A one-dimensional cluster A₄B with contact forces

The real line holds four bosons A of mass 2 and one particle B of mass 5. H = Σpᵢ²/2mᵢ + Σgᵢⱼδ(xᵢ − xⱼ) over ten pairs (ħ = 1), where g(AA) = −2 and g(AB) = −1. Is A₄B stable, and where is the bottom E of its spectrum?

Decimal bounds, including those on the margin of stability, are rounded outwards (lower ones down, upper ones up). Percentages come from the printed bounds.

A pair of reduced mass μ has the cusp exp(−κ|x|), with κ = −μg: κ(AA) = 2 × 1 = 2 and κ(AB) = 1 × 10/7 = 10/7. So A₂ is bound at −½ × 2 × 2 = −2 and AB is bound at −½ × 10/7 × 1 = −5/7.

Hall–Post: the internal kinetic energy is the sum of the pairs' relative ones with weights (mᵢ + mⱼ)/13, and each weight divides that pair's energy. That gives E ≥ −6 × 2/(4/13) − 4 × (5/7)/(7/13) = −2171/49 ≥ −44.3062.

Barta: E is at least the least Hψ/ψ of any positive ψ. The product ψ of the ten cusps cancels every δ, and decays in each gap at the rate a = Σκ of the pairs spanning it. With vᵢ = −∂ᵢ ln ψ/mᵢ, the three orderings up to reflection have
ordering | a | v | Hψ/ψ = −Σ½mv² | probability
AAAAB | 52/7, 76/7, 72/7, 40/7 | −26/7, −12/7, 2/7, 16/7, 8/7 | −676/49 − 144/49 − 4/49 − 256/49 − 160/49 = −1240/49 | 247/527
AAABA | 52/7, 76/7, 72/7, 52/7 | −26/7, −12/7, 2/7, 4/7, 26/7 | −676/49 − 144/49 − 4/49 − 40/49 − 676/49 = −220/7 | 190/527
AABAA | 52/7, 76/7, 76/7, 52/7 | −26/7, −12/7, 0, 12/7, 26/7 | −676/49 − 144/49 − 144/49 − 676/49 = −1640/49 | 90/527
The least value, in AABAA, proves E ≥ −1640/49 ≥ −33.4694. The probabilities go as 1/Πa, halved for AABAA with no separate mirror image, and averaging gives E ≤ −3440/119 ≤ −28.9075.

The v need not be a gradient. Squaring ∂ᵢ + mᵢvᵢ proves E ≥ −max Σ½mv² whenever the separation speeds of two neighbours, before and after their exchange, add up to at least −2g: 4 for AA and 2 for AB. The optimum rounds to this, with v reversed and negated in mirror images.
ordering | v | Σ½mv²
AAAAB | −3.95, −1.95, 0.05, 2.05, 1.51 | 29.31025
AAABA | −3.73, −1.73, 0.27, 0.76, 3.3 | 29.3127
AABAA | −3.51, −1.51, 0, 1.51, 3.51 | 29.2004
In AAABA, for instance, AA has 2 × 2 = 4, AB has 0.49 + 1.51 = 2 with AABAA and BA has 2.54 − 0.54 = 2 with AAAAB. Hence E ≥ −29.3127.

For an upper bound, let the rate in a gap depend freely on the two groups that it separates: a = 7.3 for A–A₃B, 6.9 for B–A₄, 10.9 for A₂–A₂B and 10.8 for AB–A₃.
ordering | probability, rounded to sum to 1 | v | Σ½mv² | contacts Σga
AAAAB | 0.4144 | −3.65, −1.8, 0.05, 1.95, 1.38 | 25.13 | −14.6 − 21.8 − 21.6 − 6.9 = −64.9
AAABA | 0.3916 | −3.65, −1.8, 0.05, 0.7, 3.65 | 31.11 | −14.6 − 21.8 − 10.8 − 7.3 = −54.5
AABAA | 0.1940 | −3.65, −1.8, 0, 1.8, 3.65 | 33.13 | −14.6 − 10.9 − 10.9 − 14.6 = −51
The unrounded entries give E ≤ −29.1065, and sums of 3, 8 and 24 such functions, with identical particles told apart and then symmetrized, give −29.1674, −29.1918 and −29.1985 (6.7 s).

Against E ≤ −29.1985, relative gaps are 52% for Hall–Post, 15% for Barta and 0.30% for the unrounded v, whose bound is −29.2875 (7 ms). Uncertified, the optimum's multipliers (and the trial state) give probability 0.419 (0.405) to AAABA, 0.365 (0.390) to AAAAB and 0.216 (0.205) to AABAA, while ⟨δ⟩ is 3.70 (3.68) for AA and 3.55 (3.55) for AB.

The same bound on the fragments gives thresholds of −20 for B + A₄, at least −13.3575 for A + A₃B, −61/7 for AB + A₃ and at least −6.5001 for A₂ + A₂B. So A₄B is stable, by at least 9.1985 and at most 9.2875, against B + A₄.